Temple and Schur bounds for Cr₃V as a square with coupled diagonals

Sites 1, 2, 4 are Cr³⁺ (s = 3/2); site 3 is V⁴⁺ (s = 1/2). H = Σ J Sᵢ·Sⱼ over 6 bonds (model values, cm⁻¹):
J = 30 on 2–3, 3–4
J = 10 on 1–2, 1–3
J = 9 on 1–4
J = 6 on 2–4
Bound E(S), the lowest energy of total spin S, and find the ground state's spin.

Bounds are rounded outwards (lower ones down, upper ones up), and the terms of Schur's sum are rounded up. Errors and differences come from the printed numbers.

With S(…) summing spins, H is H₀ = 6 S₂·S₄ + 30 S(2,4)·S₃ + 10 S₁·S(2,3,4) plus V = −S₁·S₄. If S(2,4) and S(2,3,4) have spins a and b, H₀ has Kambe's levels ε = −12 a(a+1) + 10 b(b+1) + 5 S(S+1) − 52.5. Also −S₁·S₄ ≥ −(3/2)×(3/2) = −2.25.

By Weyl, a sector's nth level is at least its nth ε − 2.25; ρ is this bound for n = 2. Its first Kambe state has ⟨H⟩ = η ≥ E, where each bond of V adds J × projection factors × the dot product of the groups it joins. V's squared elements w to other states follow from 6j symbols, and only nonzero ones are listed. Temple gives E ≥ η − Σw/(ρ − η) if η < ρ. The Schur complement gives E ≥ L if L < ρ and Σ w/(ε − 2.25 − L) ≤ η − L.

S = 1, 6 multiplets: (a, b) = (3, 5/2) at ε = −99, (2, 3/2) at −77, (1, 1/2) at −59, (0, 1/2) at −35, …
  η = −99 − 1×(4/7)×(−21/4) = −96, and ρ = −79.25.
  To (2, 3/2) at −77: w = 63/100 = 0.63
  To (2, 5/2) at −27: w = 63/400 = 0.1575
  Temple: E ≥ −96 − 0.7875/16.75 ≥ −96.0471.
  Schur: L = −96.0399 works, as 0.63/16.7899 + 0.1575/66.7899 ≤ 0.03753 + 0.00236 = 0.03989 ≤ 0.0399.

S = 0, 2 multiplets: (a, b) = (2, 3/2) at ε = −87, (1, 3/2) at −39.
  η = −87 − 1×(3/5)×(−15/4) = −84.75, and ρ = −41.25.
  To (1, 3/2) at −39: w = 3/4 = 0.75
  Temple: E ≥ −84.75 − 0.75/43.5 ≥ −84.7673.
  Schur: L = −84.7673 works, as 0.75/43.5173 ≤ 0.01724 ≤ 0.0173.

Diagonalization certifies −96.03289 ≤ E(1) ≤ −96.03288. Errors from that upper end, relative to η − E ≈ −96 + 96.03288 = 0.03288, with Schur and Ritz keeping the lowest Kambe states exactly:
  Weyl: ≥ −101.25 (15867%)
  Temple: ≥ −96.0471 (43%)
  1 state: ≥ −96.0399 (21%), ≤ −96 (100%)
  2 states: ≥ −96.03304 (0.49%), ≤ −96.0304 (7.5%)
  3 states: ≥ −96.03304 (0.49%), ≤ −96.0305 (7.2%)
  5 states: ≥ −96.03304 (0.49%), ≤ −96.0305 (7.2%)

For other spins Weyl gives E(2) ≥ −81.25 from (3, 5/2), E(3) ≥ −51.25 from (3, 5/2), E(4) ≥ −11.25 from (3, 5/2), and no less for the rest. So S = 1 is lowest, by between −84.7673 + 96.03288 = 11.26558 and −84.75 + 96.03289 = 11.28289 cm⁻¹.